Deep tunnelling of CD₃ in dibromo(methyl)germane

The CD₃ group of dibromo(methyl)germane (SMILES [CH3][GeH]([Br])[Br]) turns about its C–Ge bond. In cm⁻¹, on 2π-periodic functions,

H = −2.62 d²/dφ² + V, V = 461(1 − cos 3φ)/2 + 2(1 − cos 6φ)/2.

V was fitted to MP2/def2-TZVP energies along a relaxed scan, and F = 2.62 comes from the reduced moment of inertia; the rounded numbers define H.

The ground state, of energy E₀, has period 2π/3. The lowest level whose state gains a phase exp(2πi/3) over that angle lies higher by δ. Bound δ without subtracting two energies. All claims are about this model, not about experiment.

Bounds on E₀, δ and the integrals M and R are rounded outwards (lower ones down, upper ones up), but the tabulated q± and ψ± to the nearest. Ratios, percentages and bounds on δ come from the printed numbers.

Put θ = 3φ, let ψ be the ground state, and write M = ∫ψ² dθ and R = ∫ψ⁻² dθ over one period. Write the other state as fψ, with f(θ + 2π) = exp(2πi/3)f(θ). Then δ = min 23.58∫ψ²|f′|²/∫ψ²|f|². Over any period f changes by √3|f|, so by Cauchy–Schwarz 3|f|² ≤ R∫ψ²|f′|², and δ ≥ 70.74/(MR). Since 4·2 < 461, V rises all the way from θ = 0 to π, and ψ falls. Now try f = 1 + (exp(2πi/3) − 1)t, with t(θ) = R⁻¹∫₀^θ ψ⁻². It has |f|² = 1 − 3t(1 − t), and ψ²t ≤ θ/R up to π, so ∫ψ²|f|² ≥ M − 3π²/R and δ ≤ 70.74/(MR − 3π²).

A rough E₀ is enough. With c = cos θ, exp(2.1c) has local energy 128.5122 − 180.982c + 101.9878c² ≥ 48.2, which is Barta's lower bound. The state cos^8(θ/2) has ⟨c⟩ = 8/9 and energy 23.58·8²/60 + 461/18 + 2·17/(9·10) ≈ 25.15 + 25.61 + 0.38. So 48.2 ≤ E₀ ≤ 51.2.

Start at the barrier top with ψ = 1, ψ′ = 0, and follow ψ″ = qψ, q = (V − E₀)/23.58, into the well. By Sturm's comparison a larger q makes ψ larger. On 8 steps of 22.5°, use q₊ = (max V − 48.2)/23.58 or q₋ = (min V − 51.2)/23.58, with values of ψ± at each step's end:

θ | V | q₋ | q₊ | ψ₋ | ψ₊
180° to 157.5° | 461.0 to 443.7 | 16.65 | 17.51 | 2.58 | 2.68
157.5° to 135° | 443.7 to 394.5 | 14.56 | 16.77 | 11.5 | 13.1
135° to 112.5° | 394.5 to 320.4 | 11.42 | 14.69 | 45.9 | 60.7
112.5° to 90° | 320.4 to 232.5 | 7.689 | 11.54 | 150 | 245
90° to 67.5° | 232.5 to 144.0 | 3.935 | 7.816 | 383 | 807
67.5° to 45° | 144.0 to 68.5 | 0.7342 | 4.063 | 732 | 2080
45° to 22.5° | 68.5 to 17.8 | −1.415 | 0.8614 | 1020 | 4020
22.5° to 0° | 17.8 to 0.0 | −2.171 | −1.288 | held | 5720

The first entries are cosh(4.080π/8) and cosh(4.184π/8). ψ₋ is held constant from the step on which it would turn down, since the true ψ keeps rising. Integrating exactly, M ≤ 2∫ψ₊² ≤ 2.87×10⁷ and R ≤ 2∫ψ₋⁻² ≤ 0.492, which already proves δ ≥ 5.00×10⁻⁶ cm⁻¹. The table refines the steps, and its starred rows use 50.99 ≤ E₀ ≤ 50.991, from 11 plane waves and a Schur complement.

steps | M | R | δ | upper/lower | time
8 | [1760000, 2.87×10⁷] | [0.478, 0.492] | [5.00×10⁻⁶, 8.41×10⁻⁵] | 17 | 1 ms
20 | [4220000, 1.38×10⁷] | [0.4790, 0.4838] | [1.05×10⁻⁵, 3.50×10⁻⁵] | 3.3 | 2 ms
100 | [6510000, 9110000] | [0.4797, 0.4820] | [1.61×10⁻⁵, 2.27×10⁻⁵] | 1.41 | 9 ms
500 | [7090000, 8380000] | [0.4798, 0.4818] | [1.75×10⁻⁵, 2.08×10⁻⁵] | 1.19 | 40 ms
2500 | [7210000, 8240000] | [0.4799, 0.4818] | [1.78×10⁻⁵, 2.05×10⁻⁵] | 1.15 | 200 ms
2500* | [7279000, 7342000] | [0.481581, 0.481604] | [2.000×10⁻⁵, 2.019×10⁻⁵] | 1.0095 | 200 ms
20000* | [7306700, 7314800] | [0.4815908, 0.4815941] | [2.0080×10⁻⁵, 2.0104×10⁻⁵] | 1.0012 | 1.7 s

At 2500 steps the rough E₀ accounts for 93% of ln(upper/lower). In the end E₀ is known to 0.001 cm⁻¹ and δ to 2.4×10⁻⁸, or 0.12% of itself; subtraction would need both levels to 10 digits (uncertified, it gives 2.0092×10⁻⁵). Half a tunnelling period of the CD₃ group in dibromo(methyl)germane is about 8.3×10⁻⁷ s. Mathieu's deep-well formula 141.48·√(2/π)·s^(3/4)·exp(−4√s), with s = 461/23.58 ≈ 19.5505 and the term 2(1 − cos 6φ)/2 ignored, gives 2.19×10⁻⁵, or 1.09 times the lower bound.

Gaps and ratios use the printed bounds unless stated. Intermediate decimals and uncertified values are each rounded from full precision. The final bounds are the row with 20000 steps, and the worked staircase is the first row.